Ground-state conditions on ⟨ZZ⟩ for the transverse-field Ising antiferromagnet on the triangle-decorated NbO net, J = (1, 1), h = 2

Spins 1/2 with Pauli matrices X, Y, Z sit on the infinite NbO net with an extra site joined to both ends of every bond. Its 3D cell has nine sites (A1 to A3, B1 to B6), and A2(−1,0,−1) is A2 shifted by (−1,0,−1) cells. Each cell's 18 bonds form two symmetry classes:
class 1, J₁ = 1: A1–A2, A1–A2(−1,0,−1), A1–A3, A1–A3(−1,−1,0), A2–A3(0,−1,0), A2–A3(0,0,1) (original bonds, making a connected net)
class 2, J₂ = 1: A1–B1, A1–B2, A1–B3, A1–B4, A2–B2, A2–B4(1,0,1), A2–B5, A2–B6, A3–B1(1,1,0), A3–B3, A3–B5(0,0,−1), A3–B6(0,1,0) (making a connected net)
H = Σ J ZᵢZⱼ − h Σ Xᵢ counts each bond once, with h = 2. Bound z₁, the mean of ⟨ZZ⟩ over the class-1 bonds, from both sides, for every periodic state that has the least energy per site, e.

Bounds and ranges are rounded outwards (lower ends down, upper ends up). Widths and percentages come from the printed numbers.

Let z₁, z₂ be the means of ⟨ZZ⟩ over each class and x(A), x(B) those of ⟨X⟩ over each letter's sites. Then e = (2/3)z₁ + (4/3)z₂ − (2/3)x(A) − (4/3)x(B). A ground state is stationary, ⟨[H, O]⟩ = 0 for any local O. It is also stable, ⟨P†[H, P]⟩ ≥ 0, as no local operator P can lower its energy (Bratteli–Kishimoto–Robinson). Both conditions are linear in the state, so they survive averaging over symmetries.

Call A1 site 0 and its neighbours A2, A3, A2(−1,0,−1), A3(−1,−1,0), B1, B2, B3, B4 sites 1 to 8. Then
  [H, Z₀]/2i = 2Y₀
  [H, Y₀]/2i = −2Z₀ − X₀Z₁ − X₀Z₂ − X₀Z₃ − X₀Z₄ − X₀Z₅ − X₀Z₆ − X₀Z₇ − X₀Z₈
For P = aZ₀ + ibY₀, stability reads a²(2x(A)) + 2ab(2) + b²(2x(A) − 4z₁ − 4z₂) ≥ 0 for all real a and b. So x(A) > 0 and, since |⟨ZZ⟩| ≤ 1, the determinant gives 2x(A)² + 8x(A) ≥ 2. That alone proves x(A) ≥ 0.236.
Stationarity of Y₀Z₁, with equivalent strings merged, is
  −x(A) + 2⟨Y₀Y₁⟩ − 2z₁ − 2⟨X₀Z₁Z₂⟩ − ⟨X₀Z₁Z₃⟩ − 2⟨X₀Z₁Z₅⟩ − ⟨X₀Z₁Z₆⟩ − ⟨X₀Z₁Z₈⟩ = 0.

Any state bounds e from above. These repeat a unit along the given cell vectors, perhaps with commuting or disjoint gates on top, so that interval arithmetic can evaluate them on the infinite lattice.
optimized unit | repeated by | e ≤
18 unentangled spins | (1,1,0) (1,0,1) (0,1,1) | −2.1666
18 spins with 36 commuting gates exp(−iθSᶻSᶻ), one a bond, in local axes | (1,1,0) (1,0,1) (0,1,1) | −2.2060
one 16-site and two 1-site clusters | (1,1,0) (1,0,1) (0,1,1) | −2.1917
one 16-site and two 1-site clusters joined by three 4-site gates | (1,1,0) (1,0,1) (0,1,1) | −2.2105

The matrix ⟨P†Q⟩ over any list of operators is positive semidefinite in every state. A ground state averaged over symmetries keeps its energy, so entries can be equated under translations and 48 point operations, and many vanish or coincide by spin symmetries and time reversal. Optimizing over the remaining entries, or moments, is a semidefinite program, whose dual certificate is verified in interval arithmetic. Lists are centred on A1 and B1, with 1 included, and reach is the sum of an operator's sites' distances from the centre, in bonds. This positivity uses X, Y, Z to reach 2 (99+45); H's own bond strings to reach 4 (48+21); other Pauli strings on bonds to reach 2 (96+24). Stability uses X, Y, Z to reach 1 (27+9); bond strings to reach 2 (108+27). The equations come from those short products O of two listed operators whose commutator needs no new moment. Each row minimizes and maximizes z₁, and also e where no trial energy is assumed.
row | constraints | moments | equations | z₁ | width, of the possible 2 | e | seconds for z₁
1 | positivity, and e at most the unentangled state's | 669 | 0 | −0.882 to −0.011 | 44% | ≥ −2.2294 | 1
2 | positivity, and e at most the best trial state's | 669 | 0 | −0.733 to −0.187 | 27% | ≥ −2.2294 | 2
3 | positivity and stationarity, with no trial state | 669 | 32 | −0.860 to 0.924 | 89% | −2.2277 to 2.6565 | 2
4 | row 3, and stability for P on one site | 669 | 32 | −0.727 to 0.039 | 38% | −2.2277 to −2.0193 | 1
5 | row 3, and stability for sums of one-site operators | 669 | 32 | −0.647 to −0.064 | 29% | −2.2277 to −2.1128 | 1
6 | row 5, with bond strings in those sums | 1462 | 170 | −0.582 to −0.134 | 22% | −2.2270 to −2.1839 | 10
7 | row 6 without stationarity | 1462 | 0 | −0.606 to −0.124 | 24% | −2.2288 to −2.1817 | 8
8 | row 6, and e at most the best trial state's | 1462 | 170 | −0.582 to −0.230 | 18% | ≥ −2.2270 | 7
9 | row 8 with longer lists | 3532 | 216 | −0.557 to −0.243* | 16% | ≥ −2.2240 | 89

A * marks a valid bound from a solve that stopped short. Row 9 takes products of spins two steps apart to reach 2 (432+108) for positivity. The trial energy alone (row 2) leaves a window of 0.546, stability and stationarity alone (row 6) leave 0.448, and together (row 8) they leave 0.352. With no wavefunction at all, the conditions prove e ≤ −2.1839, which beats the unentangled state but not the best one.

The rows' certificates aren't printed. Row 9 gives the best lower bound on e, and a trial state the best upper one. So −2.2240 ≤ e ≤ −2.2105, which is 0.0439 to 0.0574 below the unentangled state's −2.1666.
The result is −0.557 ≤ z₁ ≤ −0.243, from row 9. The unentangled state has −0.750, which is ruled out, and the best trial state has −0.525. Row 8 also bounds other symmetry-averaged means:
mean | proved range
z₂ | −0.170 to −0.078
x(A) | 0.620 to 0.829
x(B) | 0.959 to 0.985
ZZ on A1–B5 (2 steps apart) | −0.005 to 0.074
ZZ on A1–A2(−1,0,0) (2 steps apart) | 0.067 to 0.570
ZZ on A1–B1(1,0,0) (3 steps apart) | −0.055 to 0.042

At other fields, row 6 needs no trial state to give:
h | z₁ | e | width of e's range, relative to its lower end
0.5 | −0.954 to 0.228 | −1.0176 to −0.8840 | 13%
1 | −0.866 to −0.037 | −1.3950 to −1.2733 | 8.7%
1.5 | −0.741 to −0.123 | −1.7983 to −1.7198 | 4.4%
2.5 | −0.406 to −0.128 | −2.6796 to −2.6577 | 0.82%
3 | −0.254 to −0.118 | −3.1496 to −3.1379 | 0.37%
4 | −0.132 to −0.099 | −4.1138 to −4.1102 | 0.088%